Is there a gap in a qutrit chain with the moves 01 ↔ 10 and 11 ↔ 20?

Each site of an infinite chain has the states |0⟩, |1⟩, |2⟩, and H = Σhᵢ, where hᵢ acts on 2 consecutive sites as P₁ + 3P₂ + 2P₃, with orthogonal projectors on
P₁: 3|01⟩ − |10⟩
P₂: |11⟩ − 2|20⟩
P₃: the span of |00⟩, |21⟩
Bound Δ, the infimum of the positive spectrum over all finite defects and domain walls between zero-energy states.

All bounds are rounded outwards (lower ones down, upper ones up). The percentage width comes from the printed bounds, as does the percentage after “at least”, which is rounded down.

The moves conserve the count N(1) + 2N(2). Up to period 3, the repeating pattern on which no term acts is 2.

Upper bounds. H maps a finite defect in such patterns only to other shapes and positions of it, and any positive level among these is at least Δ. A search of hundreds of defects for low levels gave these examples:
- …222 021 222… and …222 1121 222… form a closed class, which stays in place. On it 5H = [[22,−6], [−6,23]]. Here the lowest level is (45 − √145)/10 ≤ 3.296.
- …222 1 222… cannot move. On it H = 2.
- …222 0 222… and …222 11 222… form a closed class, which stays in place. On it 5H = [[12,−6], [−6,13]]. Here the lowest level is (25 − √145)/10 ≤ 1.296.

On 3 sites, h₁+h₂ splits the strings on which it acts into connected classes:
000: 4
001 010 100: [[29,−3,0], [−3,10,−3], [0,−3,21]]/10, characteristic polynomial 100x³ − 600x² + 1091x − 564, eigenvalues 0.882, 2.17, 2.95
002 (and 4 more with this spectrum): 2
011 020 101 110 200: [[15,−12,−3,0,0], [−12,24,0,0,0], [−3,0,10,−3,0], [0,0,−3,7,−12], [0,0,0,−12,44]]/10, characteristic polynomial 2500x⁵ − 25000x⁴ + 81275x³ − 99200x² + 44916x − 5832, eigenvalues 0.215, 0.587, 1.20, 3.24, …
012 102: [[9,−3], [−3,1]]/10, eigenvalues 0, 1
111 120 201 210: [[12,−12,−12,0], [−12,24,0,0], [−12,0,33,−3], [0,0,−3,21]]/10, characteristic polynomial 125x⁴ − 1125x³ + 3285x² − 3240x + 324, eigenvalues 0.112, 2.04, 2.78, 4.07
112 202: [[3,−6], [−6,12]]/5, eigenvalues 0, 3
211 220: [[13,−6], [−6,12]]/5, characteristic polynomial 5x² − 25x + 24, eigenvalues (25 − √145)/10, (25 + √145)/10

A short certificate, checked exactly, is M = 0.25{h₁,h₂} + 0.46{h₂,h₃} + 0.29{h₃,h₄} + 0.8{h₁,h₃} + 0.2{h₂,h₄} + {h₁,h₄} + ΣᵢΣ_P aᵢ(P) g(P) Pᵢ ≥ 0, where h = Σg(P) P:
projector | g | a₁, a₂, a₃, a₄ | g − Σa
P₁ | 1 | 0.07, 0.9, −0.15, −0.14 | 0.32
P₂ | 3 | 1.4, 0.6, 0.48, 0.2 | 0.32
P₃ | 2 | 0.3, 0.55, 0.55, 0.28 | 0.32
The anticommutators have total weight 1 at each distance up to 3, as in H², and farther terms commute and have products ≥ 0. So the translates of M add up to at most H² − 0.32H, and Δ ≥ 0.32.

Lower bounds. Let εₘ be the least nonzero level of m consecutive terms with open ends. Terms more than 1 apart commute, so their products are ≥ 0, and ‖h‖ ≤ 3. Squaring the block and adding its translates, as Knabe did, then gives Δ ≥ (mεₘ − 3)/(m − 1), which no length below makes positive. More flexibly, a semidefinite program makes Σᵢⱼhᵢhⱼ/(m − |i − j|) − γΣhᵢ/m + Y⊗1 − 1⊗Y ≥ 0 on the block, where Y acts on the excited states of m − 1 terms, within each class of strings that they connect. Over all translates Y cancels and only distant products are missing, so H² ≥ γH and Δ ≥ γ.
m | largest matrix | εₘ ≥ | in the class of | unknowns in Y | γ | seconds
2 | 5 | 0.1123 | 111 | 4 | fails (≈ −0.63) | 0.02
3 | 12 | 0.1123 | 1112 | 42 | 0.425 | 0.09
4 | 30 | 0.1123 | 11122 | 251 | 0.542 | 0.3
5 | 76 | 0.1123 | 111222 | 1552 | 0.760 | 2
6 | 196 | 0.1123 | 1112222 | – | not run | 0.2

What mattered at m = 5. Each version of that inequality is limited by a worst block state (uncertified), whose products at distance 0, 1, … add up to about the best γ, in units of its energy. With Y = 0 it has 41, 59, ≈0, ≈0, ≈0% of its energy on successive terms, whereas Y forces equal shares.
version | % of its energy in the leading parts of h | products by distance | γ
Y = 0 | P₃: 57, P₂: 40, P₁: 3 | 2.374, −2.691, ≈0, ≈0, ≈0 | none
no products beyond distance 1 | P₁: 81, P₂: 11, P₃: 8 | 1.299, −1.008 | 0.290
full | P₁: 89, P₂: 8, P₃: 3 | 1.185, −0.785, 0.100, 0.193, 0.068 | 0.760

So 0.760 ≤ Δ ≤ 1.296, a width of 41% of the upper bound. The level ε₆ ≤ 0.1124, with 25, 75, ≈0, ≈0, ≈0, ≈0% of its energy on successive terms, lies at least 85% below Δ: the ends put it inside the bulk gap.